Testing a 2-RDM bound against second-order perturbation theory: 8 electrons in 8 orbitals of the molecule CB=NS

The molecule CH₄BNS (SMILES CB=NS). Its heavy atoms lie in the xy plane. Bond lengths in Å: B–N 1.25; N–S 1.65; S–H8 1.35. We keep 8 electrons in 8 localized RHF/6-31G* orbitals, and freeze the other 30. Filled in the mean field: 1 = σ(N–S), 2 = σ(S–H8), 3 = π(B–N), 4 = πz(B–N). Empty: 5 = π*(B–N), 6 = πz*(B–N), 7 = σ*(N–S), 8 = σ*(S–H8).

H = Σ h_pq E_pq + ½ Σ (pq|rs)(E_pq E_rs − δ_qr E_ps), where E_pq = a_p†a_q + b_p†b_q, and a and b annihilate up and down electrons. Our bounds are for this finite model, defined by these rounded integrals, with h_pq = h_qp, (pq|rs) = (qp|rs) = (rs|pq) and all others zero. Repulsion integrals under 15 were replaced by their mean field. All energies are in millihartree.
h11 = −4132, h22 = −2985, h33 = −3398, h44 = −3335, h55 = −2331, h66 = −2381, h77 = −2937, h88 = −2229, h12 = −121, h13 = −85, h15 = −20, h17 = −462, h18 = −51, h23 = −102, h25 = −22, h27 = 134, h28 = −178, h35 = 601, h38 = 57, h46 = 635, h57 = 18, h58 = −75, h78 = 128
(11|11) = 719, (11|22) = 345, (11|33) = 489, (11|44) = 478, (11|55) = 350, (11|66) = 363, (11|77) = 575, (11|88) = 345, (22|22) = 636, (22|33) = 244, (22|44) = 230, (22|55) = 187, (22|66) = 190, (22|77) = 367, (22|88) = 546, (33|33) = 554, (33|44) = 502, (33|55) = 435, (33|66) = 415, (33|77) = 410, (33|88) = 248, (44|44) = 548, (44|55) = 411, (44|66) = 449, (44|77) = 401, (44|88) = 235, (55|55) = 466, (55|66) = 425, (55|77) = 300, (55|88) = 190, (66|66) = 463, (66|77) = 311, (66|88) = 194, (77|77) = 531, (77|88) = 364, (88|88) = 522
(13|13) = 40, (14|14) = 36, (15|15) = 20, (16|16) = 20, (17|17) = 139, (27|27) = 18, (28|28) = 133, (34|34) = 25, (35|35) = 102, (37|37) = 18, (46|46) = 113, (47|47) = 16, (56|56) = 19, (78|78) = 20
(11|12) = 21, (11|15) = 20, (11|17) = 105, (11|23) = 21, (11|27) = −27, (11|28) = 61, (11|35) = −136, (11|46) = −143, (11|58) = 16, (11|78) = −34, (22|13) = 27, (22|17) = −53, (22|18) = 26, (22|25) = 22, (22|27) = −16, (22|28) = −37, (22|35) = −43, (22|38) = 25, (22|46) = −41, (33|17) = 127, (33|27) = −17, (33|28) = 22, (33|35) = −103, (33|38) = −39, (33|46) = −95, (33|58) = 22, (33|78) = −24, (44|17) = 126, (44|27) = −15, (44|28) = 24, (44|35) = −82, (44|38) = −34, (44|46) = −102, (44|58) = 19, (44|78) = −23, (55|17) = 87, (55|38) = −28, (55|78) = −15, (66|17) = 91, (66|28) = 17, (66|38) = −26, (66|78) = −16, (77|15) = 15, (77|17) = 51, (77|28) = 68, (77|35) = −109, (77|46) = −114, (77|78) = −16, (88|13) = 18, (88|17) = −47, (88|18) = 19, (88|25) = 19, (88|28) = −48, (88|35) = −44, (88|38) = 23, (88|46) = −43
(13|15) = −25, (13|37) = 21, (13|57) = −18, (14|16) = −25, (14|47) = 20, (14|67) = −19, (16|47) = −15, (16|67) = 15, (17|28) = −20, (17|35) = −52, (17|38) = −23, (17|46) = −56, (27|78) = 16, (35|46) = 86

To see why a bound on the energy E of the lowest singlet is loose, we weaken the correlation. Let F = Σ ε_p n_p, where ε is the diagonal of the Fock matrix, and replace H by F + λ(H − F). Does the bound get the energy right to second order in λ, and which conditions make it do so? The variational 2-RDM (two-electron reduced density matrix) lower bound, or bootstrap, is a semidefinite program. Its unknowns are the one- and two-body moments (expectation values), and it minimizes ⟨H⟩ under conditions that the true state meets. The moments that it finds, the minimizer, need not be those of any state. They can be taken real, and averaged over spin rotations and the changes of orbitals' signs that leave H unchanged. We start with the sum rules ⟨N⟩ = 8, ⟨E_pq N⟩ = 8⟨E_pq⟩ and ⟨S²⟩ = 0, and with ⟨O†O⟩ ≥ 0 for every O that removes two electrons (the P condition), adds two (Q) or moves one (G). At each step we try further conditions, shortlist them by their results, and from that list keep the cheapest that gains at least three quarters as much as the best, as λ → 0 when we aim at weak coupling and otherwise at λ = 1.

For orbital 1, say, α1 = a1†a1, β1 = b1†b1, α1′ = 1 − α1, n1 = E11, m1 = 2 − n1, S1 is its spin, and z1, s1 and d1 project on zero, single and double occupation. A configuration lists the number of electrons in each orbital. The upper bound comes from a trial state, here the lowest singlet eigenvector, at −16372.318. Its main configurations, with their weights rounded down, are 22220000 94.1%, 22111100 1.7%, 22200200 0.96%, 20220002 0.80%, 22022000 0.68%, 02220020 0.53%. Numbers are computed in floating point unless they are called proved. Proved bounds are rounded outwards. Unproved energies and gains can be off by 1 in their last digit, as we round them so that they add up. Working uses the printed numbers, an expectation value given without working uses the unrounded moments, and a 0 may be a small number rounded.

The ε_p = h_pp + Σ_i [2(pp|ii) − (pi|pi)], summed over filled i, are −865, −711, −439, −428, 313, 320, 378 and 386. The mean-field determinant has ⟨H⟩ = −16293.
Second-order perturbation theory lowers the energy by λ² times the sum over excitations of a squared matrix element divided by the rise in F. That is 4·86²/1500 ≈ 19.72 for 34→56, 113²/1496 ≈ 8.54 for 44→66, 133²/2194 ≈ 8.06 for 22→88, 139²/2486 ≈ 7.77 for 11→77, 102²/1504 ≈ 6.92 for 33→55, 4·52²/1995 ≈ 5.42 for 13→57, 4(15² − (−15)·(−56) + 56²)/1991 ≈ 5.06 for 14→67, 4·23²/2068 ≈ 1.02 for 13→78 and 1.54 for the rest, which add up to 64.05.

At λ = 1, ½ and ¼, the lowest singlet's energy less the determinant's, divided by λ², is −79.318, −69.604 and −66.391. The gaps that P, Q and G leave, divided by λ², are 7.544, 3.643 and 2.632. Their limit as λ → 0 comes from another semidefinite program, for the first- and second-order changes in the moments, and is 2.000. It isn't zero, so P, Q and G get even the second-order energy wrong.

Step 1. We aim at weak coupling, and look at λ = ¼, with the lowest eigenvector there as the trial state. We show a few of the moments, rounded, in units of 10⁻⁶. We mostly pick ones that differ a lot from the trial state's, or that a test below depends on.
moment | meaning | trial state | minimizer
z2 | σ(S–H8) empty | 279 | 294
m1m2 | holes in σ(N–S) times holes in σ(S–H8) | 20 | 797
m1n7 | holes in σ(N–S) times electrons in σ*(N–S) | 1265 | 1527
m2n6 | holes in σ(S–H8) times electrons in πz*(B–N) | 1 | 743
S2·S8 | spin correlation of σ(S–H8) and σ*(S–H8) | −14 | −13
E31² | a pair from σ(N–S) to π(B–N) | 161 | 369
E71E83 | electrons from σ(N–S) to σ*(N–S) and from π(B–N) to σ*(S–H8) | 11536 | 20982
Against the trial state, the minimizer changes the terms of H that move no electrons by +0.199. Among the others, it saves most on moving two electrons from σ(N–S) and π(B–N) to σ*(N–S) and σ*(S–H8) (−0.109), then two electrons from π(B–N) and πz(B–N) to π*(B–N) and πz*(B–N) (−0.061), then a pair from σ(N–S) to σ*(N–S) (−0.041).
With K = n5 + n6 + n7 + n8 electrons excited, ⟨K(K − 1)⟩/⟨K⟩ would be 1 for double excitations alone. It is 1.00 in the trial state and 2.19 in the minimizer, whose excitations come in larger bunches.

To leading order, a double excitation's probability is the square of its amplitude, the moment that moves two electrons from given filled to given empty spin orbitals. So the sum of those squares, divided by half the number of excited electrons, should be at most 1 to that order. It is 0.995 in the trial state and 1.055 in the minimizer, which gets more amplitude than it pays for in excited electrons.

To find the numbered tests, we scan thousands of simple inequalities at the minimizer, and pick a few that it breaks, favouring short ones with a large estimated gain.

Erdahl's T1 condition is ⟨O†O + OO†⟩ ≥ 0 for any sum O of products of three annihilators. The three-body terms cancel.
(1) This tests the amplitude for moving a pair from σ(N–S) to π(B–N) with the T1 operators u = a1b1a7 and v = a3b3a7, writing (u,v) for ⟨u†v + vu†⟩.
(u,u) = ⟨α1β1α7 + α1′β1′α7′⟩ = ⟨α7 + α1′β1′ − α1′α7 − β1′α7⟩ = 479 + 288 − 477 − 287 = 3
(v,v) = ⟨α3β3α7 + α3′β3′α7′⟩ = ⟨α7 + α3′β3′ − α3′α7 − β3′α7⟩ = 479 + 350 − 170 − 169 = 490
(u,v) = ⟨a3†b3†b1a1⟩ = 184
For O = 4u − v, (O,O) = 16(3) + 490 − 8(184) = −934, which is impossible. The trial state gives 454.

(2) The spin of σ*(S–H8) can couple to σ(S–H8) only while that holds one electron, and S2·S8 is −¾ in a singlet and ¼ in a triplet. So S2·S8 ≥ −¾ s2.
⟨¾ s2 + S2·S8⟩ = −5, which is impossible. The trial state gives 0.4.

T2 is like T1, but for products of a creator followed by two annihilators. T2′ extends T2 by letting each of its two squares add its own single annihilators, on any of the same orbitals, to O. Braces limit O to some orbitals. Three sets in braces give the orbitals for each of O's three factors. Doublet or quartet limits O to that spin. Three-positivity is ⟨O†O⟩ ≥ 0 for every O with terms of degree one and three, with the three-body moments as new unknowns.
A condition's cost is its number of Lagrange multipliers: one for an equation or inequality, and r(r + 1)/2 for each spin block with r rows, which makes 6304 for P, Q and G.
Several candidates are chosen in advance, with each factor on all the filled or all the empty orbitals. They include two blocks of T2′ that we already expect, together, to get the second order right. To search for good orbitals for another condition, we estimate the gains of many choices at the λ that we look at, solve with up to three of the most promising, and list the best at that λ. Other candidates may just take the orbitals of a numbered test. In all we solve with 15 conditions, and list 13.
condition | cost | gap/λ² at 1 | at ½ | at ¼ | as λ → 0
(2) alone | 1 | 7.544 | 3.629 | 2.594 | 1.955
T1 on {7}{1,3}{1,3} | 11 | 7.459 | 3.494 | 2.465 | 1.847
three-positivity on {1,5,7} | 1094 | 7.173 | 3.247 | 2.291 | 1.733
quartet T1 | 1596 | 6.101 | 2.907 | 2.193 | 1.850
T1 on {1,2,3,4}{5,6,7,8}{5,6,7,8} | 2380 | 5.447 | 2.084 | 1.372 | 1.046
T2 on {5,6,7,8}†{1,2,3,4}{1,2,3,4} | 2380 | 7.544 | 3.643 | 2.632 | 2.000
T2 on {1,4,6,7} | 2380 | 6.662 | 2.782 | 1.825 | 1.236
T2′ on {1,2,3,4}†{5,6,7,8}{5,6,7,8} | 3540 | 6.791 | 2.547 | 1.207 | 0.079
T2′ on {5,6,7,8}†{1,2,3,4}{1,2,3,4} | 3540 | 6.968 | 2.615 | 1.324 | 0.298
T2′ on {1,2,3,5,7,8}†{5,7}{1,3,5} | 3546 | 5.988 | 2.605 | 1.854 | 1.472
T2 on {1,3,5,8}†{1,3,7}{1,5,7,8} | 3906 | 6.173 | 2.704 | 1.888 | 1.453
T2′ on {1,2,3,4}†{5,6,7,8}{5,6,7,8} plus T2′ on {5,6,7,8}†{1,2,3,4}{1,2,3,4} | 7080 | 6.319 | 2.121 | 0.959 | 0.000
T2 on {1,2,3,4}†{1,2,3,4}{5,6,7,8} | 10336 | 5.641 | 2.048 | 1.276 | 0.886
The cheapest that gets the second order right, to these digits, is T2′ on {1,2,3,4}†{5,6,7,8}{5,6,7,8} plus T2′ on {5,6,7,8}†{1,2,3,4}{1,2,3,4}. We keep T2′ on {1,2,3,4}†{5,6,7,8}{5,6,7,8}.

Step 2. We aim at weak coupling, and look at λ = ¼, with the lowest eigenvector there as the trial state.
moment | meaning | trial state | minimizer
d7 | σ*(N–S) doubly occupied | 241 | 269
m1m2 | holes in σ(N–S) times holes in σ(S–H8) | 20 | 743
m2n7 | holes in σ(S–H8) times electrons in σ*(N–S) | 38 | 790
S1·S7 | spin correlation of σ(N–S) and σ*(N–S) | −270 | −264
E53E64 | electrons from π(B–N) to π*(B–N) and from πz(B–N) to πz*(B–N) | −58462 | −59269
⟨K(K − 1)⟩/⟨K⟩ is 2.07, against 1.00 in the trial state.

The ratio of squared amplitudes to excited pairs is now 0.998.

(3) X = α1′ + β7 − α7 takes integer values, so X(X − 1) ≥ 0.
⟨½X(X − 1)⟩ = ⟨α7 − α1′α7 + α1′β7 − α7β7⟩ = 436 − 433 + 257 − 269 = −9, which is impossible. The trial state gives 10. Mixing in 9/19 ≈ 47% of the trial state would repair it, so alone it can close at most that much of the gap.

(4) W = 8 S1·S7 + 3 S6·S7 vanishes unless σ*(N–S) has an unpaired electron. If only orbital 1 has one too, W ≥ −6, and if only 6 has, W ≥ −9/4. If both have, W is 11/4 in the quartet and −25/4 or ¾ in the doublets. So W ≥ −(25/4) s7.
⟨(25/4) s7 + 8 S1·S7 + 3 S6·S7⟩ = (25/4)(334) + 8(−264) + 3(−51) = −177.5, which is impossible. The trial state gives 73.

We solve with 10 conditions, and list 8.
condition | cost | gap/λ² at 1 | at ½ | at ¼ | as λ → 0
(3) alone | 1 | 6.789 | 2.531 | 1.198 | 0.069
(4) for every choice of orbitals | 336 | 6.731 | 2.509 | 1.188 | 0.077
quartet T1 | 1596 | 5.468 | 2.038 | 0.978 | 0.077
T1 on {1,2,3,4}{5,6,7,8}{5,6,7,8} | 2380 | 5.033 | 1.633 | 0.765 | 0.070
T2′ on {5,6,7,8}†{1,2,3,4}{1,2,3,4} | 3540 | 6.319 | 2.121 | 0.959 | 0.000
T1 on {1,3,4}{2,5,6,7}{2,3,4,5,6,7,8} | 6363 | 4.131 | 1.413 | 0.676 | 0.069
T2′ on {1,3,5,7,8}†{1,2,7}{1,2,3,8} | 7363 | 4.398 | 1.557 | 0.756 | 0.029
doublet T2 on {3,5,7,8}†{1,5,7,8}{1,2,3,5,7,8} | 8256 | 5.146 | 1.812 | 0.869 | 0.070
The cheapest that gets the second order right, to these digits, is T2′ on {5,6,7,8}†{1,2,3,4}{1,2,3,4}. We keep T2′ on {5,6,7,8}†{1,2,3,4}{1,2,3,4}.

Step 3. We aim at full strength, and look at λ = 1. The unit is now 10⁻⁴.
moment | meaning | trial state | minimizer
d8 | σ*(S–H8) doubly occupied | 86 | 98
m2n7 | holes in σ(S–H8) times electrons in σ*(N–S) | 13 | 238
m3n8 | holes in π(B–N) times electrons in σ*(S–H8) | 16 | 241
S1·S8 | spin correlation of σ(N–S) and σ*(S–H8) | 0 | −18
E63E54 | electrons from π(B–N) to πz*(B–N) and from πz(B–N) to π*(B–N) | 1392 | 1763
Against the trial state, the minimizer changes the terms of H that move no electrons by +12.78. Among the others, it saves most on moving two electrons from π(B–N) and πz(B–N) to π*(B–N) and πz*(B–N) (−2.52), then a pair from πz(B–N) to πz*(B–N) (−2.30), then a pair from π(B–N) to π*(B–N) (−2.16).
⟨K(K − 1)⟩/⟨K⟩ is 2.28, against 1.09 in the trial state.

(5) The spin of σ*(S–H8) can't pair fully with σ(N–S) and π(B–N) at once. They have spin j ≤ 1, and its product with a spin ½ is at least −(j + 1)/2. So S8·(S1 + S3) ≥ −s8.
⟨s8 + S1·S8 + S3·S8⟩ = 20 + (−18) + (−20) = −18, which is impossible. The trial state gives 5.8.

(6) X = α7 + β8 − α2′ takes integer values, so X(X − 1) ≥ 0.
⟨½X(X − 1)⟩ = ⟨α2′ − α2′α7 − α2′β8 + α7β8⟩ = 103 − 62 − 99 + 47 = −11, which is impossible. The trial state gives 4.1.

We can ask that a few orbitals have a positive reduced density matrix, with only the electron numbers and spins that the other orbitals can complete. Its higher moments are new unknowns, shared with any other condition on those orbitals.
We solve with 8 conditions, and list 7.
condition | cost | gap/λ² at 1 | at ½ | at ¼ | as λ → 0
density matrix of {1,3,8} | 105 | 6.276 | 2.107 | 0.954 | 0.000
density matrix of {2,7,8} | 105 | 5.291 | 1.658 | 0.736 | 0.000
T1 on {1,2,3,4}{5,6,7,8}{5,6,7,8} | 2380 | 4.881 | 1.462 | 0.663 | 0.000
T1 on {1,3,4,5,6,7,8} | 6958 | 3.796 | 1.086 | 0.461 | 0.000
T2 on {1,2,3,4}†{1,2,3,4}{5,6,7,8} | 10336 | 5.060 | 1.460 | 0.643 | 0.000
T2′ on {1,3,5,7,8} | 10455 | 4.864 | 1.545 | 0.662 | 0.000
quartet T2 on {1,2,3,5,6,8}†{1,2,3,4,6,7}{2,3,4,5,6,7,8} | 13203 | 3.686 | 1.126 | 0.511 | 0.000
We keep T1 on {1,3,4,5,6,7,8}.

Step 4. We aim at full strength, and look at λ = 1.
moment | meaning | trial state | minimizer
m2n7 | holes in σ(S–H8) times electrons in σ*(N–S) | 13 | 220
n7n8 | electrons in σ*(N–S) times electrons in σ*(S–H8) | 14 | 206
E53² | a pair from π(B–N) to π*(B–N) | −1644 | −1790
E72n5 | an electron from σ(S–H8) to σ*(N–S), times electrons in π*(B–N) | −14 | −169
E53E64 | electrons from π(B–N) to π*(B–N) and from πz(B–N) to πz*(B–N) | −2587 | −2706
Against the trial state, the minimizer changes the terms of H that move no electrons by +8.16. Among the others, it saves most on moving two electrons from π(B–N) and πz(B–N) to π*(B–N) and πz*(B–N) (−2.04), then a pair from π(B–N) to π*(B–N) (−1.49), then a pair from πz(B–N) to πz*(B–N) (−1.39).
⟨K(K − 1)⟩/⟨K⟩ is 1.87, against 1.09 in the trial state.

(7) This tests the amplitude for moving an electron from σ(S–H8) to σ*(N–S) with the T2 operators u = a7†a2a8, v = β5a8 and w = α6a8.
(u,u) = ⟨α2α7′α8 + α2′α7α8′⟩ = ⟨α8 + α2′α7 − α2′α8 − α7α8⟩ = 101 + 57 − 97 − 54 = 7
(v,v) = ⟨β5α8 + β5α8′⟩ = ⟨β5⟩ = 211
(w,w) = ⟨α6α8 + α6α8′⟩ = ⟨α6⟩ = 240
(u,v) = ⟨a7†a2β5⟩ = −45
(u,w) = ⟨a7†a2α6⟩ = −52
(v,w) = ⟨β5α6⟩ = 51
For O = 7u + v + w, (O,O) = 49(7) + 211 + 240 + 14(−45) + 14(−52) + 2(51) = −462, which is impossible. The trial state gives 616.

We solve with 7 conditions, and list 6.
condition | cost | gap/λ² at 1 | at ½ | at ¼ | as λ → 0
(7) with any coefficients | 6 | 3.718 | 1.013 | 0.432 | 0.000
density matrix of {2,5,7,8} | 945 | 2.702 | 0.657 | 0.271 | 0.000
T1 on {1,2,3,4}{1,2,3,4}{5,6,7,8} | 2380 | 3.591 | 0.974 | 0.408 | 0.000
T2 on {1,2,3,4}†{1,2,3,4}{5,6,7,8} | 10336 | 3.621 | 0.948 | 0.399 | 0.000
all of T1 | 15792 | 2.499 | 0.671 | 0.294 | 0.000
T2 on {1,2,3,5,7,8}†{2,5,7,8}{1,2,3,5,8} | 20961 | 2.588 | 0.608 | 0.241 | 0.000
We keep the density matrix of {2,5,7,8}.

At λ = 1 the gap is now 2.702, and the error in the second-order energy has gone from 2.000 to 0.000. Leaving out each addition in turn would lose 0.493, 0.192, 2.116 and 1.094 at λ = 1. For comparison, P, Q and G would leave 2.741 with all of T1 at a cost of 15792, or 0.383 with all of T2′ at a cost of 164856.

For the conditions that we kept, the Lagrange multipliers write H as a constant plus terms with nonnegative expectation values (a sum-of-squares certificate, too long to print). Rounding them and the trial state, checking in exact arithmetic and rounding the result outwards proves −16375.021 ≤ E ≤ −16372.318.
Evaluating the certificate in the trial state shows where the remaining gap is, rounded so as to add up: 0.276 in P, 0.089 in Q, 1.346 in G, 0.162 in T2′ on {1,2,3,4}†{5,6,7,8}{5,6,7,8}, 0.040 in T2′ on {5,6,7,8}†{1,2,3,4}{1,2,3,4}, 0.547 in T1 on {1,3,4,5,6,7,8} and 0.242 in the density matrix of {2,5,7,8}.